Building the Kantorovich potential of five dipoles on 9 sites of a honeycomb lattice

A finite lattice model has five dipoles, at most one per site. Along two unit vectors at 60°, the sites are A (2,0), B (5,0), C (1,1), D (3,1), E (4,1), F (1,2), G (2,2), H (0,3), J (2,3):

   A     B
  C   D E
   F G
  H   J

The dipolar pair energy 216/r³ is rounded to w = 216, 42, 27, 12, 8, 5, 5, 3 at squared distances r² = 1, 3, 4, 7, 9, 12, 13, 19. The mean occupations are ρ = A 0.6, B 0.3, C 0.8, D 0.6, E 0.25, F 0.9, G 0.4, H 0.75, J 0.4. A plan is a mixture of configurations (lists of occupied sites) with these means, and V is the least mean repulsion of any plan. No quantum state with these occupations has less.

The pair energies are
  B   C  D   E   F   G   H   J
A 8 216 42  12  42  27  12   8
B     5 42 216   5  12   3   8
C       27   8 216  42  42  12
D          216  42 216  12  42
E               12  42   5  27
F                  216 216  42
G                       42 216
H                           27

Given any potential u on the sites, call a configuration's repulsion minus its sum of u its net energy. If c is the lowest of the 126 net energies, averaging gives V ≥ c + Σ u_i ρ_i. Start from u = 0. The lowest configuration is ABDHJ, so V ≥ c = 8 + 42 + 12 + 8 + 42 + 3 + 8 + 12 + 42 + 27 = 204.

If every lowest configuration has at most k dipoles in a set S, but ρ(S) > k, raising u on S by δ gains δ(ρ(S) − k), until a fuller configuration ties. Each step scans many sets for an S with a large gain. It lists the configurations that are lowest, then one that ties with them soonest and its present net energy.
1. S = ACDFGH has ρ = 4.05 but gets 3 from ABDHJ. ABCDH has 4 there, at 409, so δ = 205. Now u = (205, 0, 205, 205, 0, 205, 205, 205, 0), c = −411, V ≥ 419.25.
2. S = CF has ρ = 1.7 but gets at most 1 from ABCDH, ABCGH, ABDHJ. BCDFH has 2 there, at 610 − 205 − 205 − 205 − 205 = −210, so δ = 201. Now u = (205, 0, 406, 205, 0, 406, 205, 205, 0), c = −612, V ≥ 559.95.
3. S = FG has ρ = 1.3 but gets at most 1 from ABCDH, ABCGH, BCDFH. ABFGH has 2 there, at 583 − 205 − 406 − 205 − 205 = −438, so δ = 174. Now u = (205, 0, 406, 205, 0, 580, 379, 205, 0), c = −786, V ≥ 612.15.
4. S = ACEFHJ has ρ = 3.7 but gets 3 from ABCGH, ABFGH, BCDFH. ACEGH has 4 there, at 448 − 205 − 406 − 379 − 205 = −747, so δ = 39. Now u = (244, 0, 445, 205, 39, 619, 379, 244, 39), c = −903, V ≥ 639.45.
5. S = J has ρ = 0.4 but gets none from ABCGH, ABFGH, ACEGH, BCDFH. CDFHJ has 1 there, at 678 − 445 − 205 − 619 − 244 − 39 = −874, so δ = 29. Now u = (244, 0, 445, 205, 39, 619, 379, 244, 68), c = −903, V ≥ 651.05.
6. S = AD has ρ = 1.2 but gets 1 from ABCGH, ABFGH, ACEGH, BCDFH, CDFHJ. ADFHJ has 2 there, at 485 − 244 − 205 − 619 − 244 − 68 = −895, so δ = 8. Now u = (252, 0, 445, 213, 39, 619, 379, 244, 68), c = −911, V ≥ 652.65.
7. S = ACF has ρ = 2.3 but gets 2 from ABCGH, ABFGH, ACEGH, ADFHJ, BCDFH, CDFHJ. ACDFJ has 3 there, at 689 − 252 − 445 − 213 − 619 − 68 = −908, so δ = 3. Now u = (255, 0, 448, 213, 39, 622, 379, 244, 68), c = −917, V ≥ 653.55.
8. S = EF has ρ = 1.15 but gets at most 1 from ABCGH, ABFGH, ACDFJ, ACEGH, ADFHJ, BCDFH, CDFHJ. AEFGH has 2 there, at 626 − 255 − 39 − 622 − 379 − 244 = −913, so δ = 4. Now u = (255, 0, 448, 213, 43, 626, 379, 244, 68), c = −921, V ≥ 654.15.
9. S = CFG has ρ = 2.1 but gets at most 2 from ABFGH, ACDFJ, ACEGH, ADFHJ, AEFGH, BCDFH, CDFHJ. ABCFG has 3 there, at 789 − 255 − 448 − 626 − 379 = −919, so δ = 2. Now u = (255, 0, 450, 213, 43, 628, 381, 244, 68), c = −925, V ≥ 654.35.
10. S = ACFH has ρ = 3.05 but gets 3 from ABCFG, ABFGH, ACDFJ, ACEGH, AEFGH, BCDFH, CDFHJ. ACDFH has 4 there, at 867 − 255 − 450 − 213 − 628 − 244 = −923, so δ = 2. Now u = (257, 0, 452, 213, 43, 630, 381, 246, 68), c = −931, V ≥ 654.45.

The lowest configurations can now be mixed into ρ, and such a plan attains the bound:
probability | configuration | repulsion | sum of u
0.25 | CDFHJ | 27 + 216 + 42 + 12 + 42 + 12 + 42 + 216 + 42 + 27 = 678 | 1609
0.15 | ACDFJ | 216 + 42 + 42 + 8 + 27 + 216 + 12 + 42 + 42 + 42 = 689 | 1620
0.15 | AEFGH | 12 + 42 + 27 + 12 + 12 + 42 + 5 + 216 + 216 + 42 = 626 | 1557
0.15 | BCDFH | 5 + 42 + 5 + 3 + 27 + 216 + 42 + 42 + 12 + 216 = 610 | 1541
0.1 | ABCFG | 8 + 216 + 42 + 27 + 5 + 5 + 12 + 216 + 42 + 216 = 789 | 1720
0.1 | ACEGH | 216 + 12 + 27 + 12 + 8 + 42 + 42 + 42 + 5 + 42 = 448 | 1379
0.05 | ABFGH | 8 + 42 + 27 + 12 + 5 + 12 + 3 + 216 + 216 + 42 = 583 | 1514
0.05 | ACDFH | 216 + 42 + 42 + 12 + 27 + 216 + 42 + 42 + 12 + 216 = 867 | 1798
Hence V = 0.25·678 + 0.15·689 + 0.15·626 + 0.15·610 + 0.1·789 + 0.1·448 + 0.05·583 + 0.05·867 = 654.45, which is 172.89 below the mean field, Σ_{i<j} w_ij ρ_i ρ_j ≈ 827.34. Relative to that 172.89, the gap was 261% initially, 55% after step 2, 2.0% after step 5, 0.17% after step 8 and 0.058% after step 9.

Since c doesn't depend on ρ, the same u is a tangent bound for every other density:
charge moved | tangent bound | exact | an optimal plan
0.1 from H to A | 654.45 + 0.1·11 = 655.55 | 655.55 | 0.25 ACDFJ + 0.15 AEFGH + 0.15 BCDFH + 0.15 CDFHJ + 0.1 ABCFG + 0.1 ACEGH + 0.05 ABFGH + 0.05 ACDFH
0.3 from F to G | 654.45 − 0.3·249 = 579.75 | 616.5 | 0.3 ACDGH + 0.15 AEFGH + 0.15 BCDFJ + 0.15 CDFHJ + 0.1 ACEGH + 0.1 BCFGJ + 0.05 ABFGH
0.4 from G to B | 654.45 − 0.4·381 = 502.05 | 551.05 | 0.4 BCDFH + 0.15 ABCFJ + 0.15 ABDFH + 0.1 ACEFJ + 0.05 ACDHJ + 0.05 ACEFH + 0.05 ACEHJ + 0.05 AEFHJ
0.45 from C to G | 654.45 − 0.45·71 = 622.5 | 709.15 | 0.3 ADFGH + 0.25 AEFGH + 0.15 BCFGJ + 0.1 BCDFJ + 0.1 CDGHJ + 0.05 ADFHJ + 0.05 BDFGH